A one-dimensional atom ABC with contact forces

The real line holds one particle A of mass 9 and charge −1, one particle B of mass 1 and charge −1 and a fixed centre C of charge 6. H = Σpᵢ²/2mᵢ + Σgᵢⱼδ(xᵢ − xⱼ) over three pairs (ħ = 1), with the charges' products g(AB) = 1, g(AC) = −6 and g(BC) = −6. Is ABC stable, and where is the bottom E of its spectrum?

Decimal bounds, including those on the margin of stability, are rounded outwards (lower ones down, upper ones up). Percentages come from the printed bounds.

A pair of reduced mass μ has the cusp exp(−κ|x|), with κ = −μg: κ(AB) = −1 × 9/10 = −9/10, κ(AC) = 6 × 9 = 54 and κ(BC) = 6 × 1 = 6. So AC is bound at −½ × 54 × 6 = −162 and BC is bound at −½ × 6 × 6 = −18.

Share each particle's kinetic energy equally among its attractive pairs (one for A, one for B), which then have reduced masses μ(AC) = 9 and μ(BC) = 1. Dropping the AB repulsion leaves E ≥ −Σμg²/2 = −180.

Barta: E is at least the least Hψ/ψ of any positive ψ. The product ψ of the three cusps cancels every δ, and decays in each gap at the rate a = Σκ of the pairs spanning it. With vᵢ = −∂ᵢ ln ψ/mᵢ, the three orderings up to reflection have
ordering | a | v | Hψ/ψ = −Σ½mv² | probability
ABC | 531/10, 60 | −59/10, −69/10, 0 | −31329/200 − 4761/200 = −3609/20 | 17/394
ACB | 531/10, 51/10 | −59/10, 0, 51/10 | −31329/200 − 2601/200 = −3393/20 | 100/197
BAC | 51/10, 60 | −51/10, −61/10, 0 | −2601/200 − 33489/200 = −3609/20 | 177/394
The least value, in ABC and BAC, proves E ≥ −3609/20 = −180.4500. The probabilities go as 1/Πa, and averaging gives E ≤ −689373/3940 ≤ −174.9677.

The v need not be a gradient. Squaring ∂ᵢ + mᵢvᵢ proves E ≥ −max Σ½mv² whenever the separation speeds of two neighbours, before and after their exchange, add up to at least −2g: −2 for AB, 12 for AC and 12 for BC. The centre C keeps v = 0. The optimum rounds to this, with v reversed and negated in mirror images.
ordering | v | Σ½mv²
ABC | −5.81, −6.82, 0 | 175.15865
ACB | −5.99, 0, 5.18 | 174.87665
BAC | −5.02, −6.01, 0 | 175.14065
In ACB, for instance, AC has 5.99 + 6.01 = 12 with CAB and CB has 5.18 + 6.82 = 12 with ABC. Hence E ≥ −175.15865.

For an upper bound, let the rate in a gap depend freely on the two groups that it separates: a = 53.4 for A–BC, 5.1 for B–AC and 59.7 for C–AB.
ordering | probability | v | Σ½mv² | contacts Σga
ABC | 0.0431 | −89/15, −6.3, 0 | 178.3 | 53.4 − 358.2 = −304.8
ACB | 0.5051 | −89/15, 0, 5.1 | 171.4 | −320.4 − 30.6 = −351
BAC | 0.4518 | −5.1, −91/15, 0 | 178.6 | 5.1 − 358.2 = −353.1
The unrounded entries give E ≤ −174.9824, and sums of 3, 8 and 24 such functions give −174.9901, −174.9971 and −174.9984 (0.52 s).

Against E ≤ −174.9984, relative gaps are 2.9% for shared kinetic energy, 3.1% for Barta and 0.0063% for the unrounded v, whose bound is −175.0095 (9 ms). Dropping the AB repulsion lowers that to −180.000. Uncertified, the optimum's multipliers (and the trial state) give probability 0.500 (0.502) to ACB, 0.456 (0.455) to BAC and 0.044 (0.043) to ABC, while ⟨δ⟩ is 4.58 (4.60) for AB, 53.92 (53.92) for AC and 5.18 (5.18) for BC.

Thresholds are −162 for B + AC, −18 for A + BC and 0 for C + AB. So ABC is stable, by at least 12.9984 and at most 13.0095, against B + AC.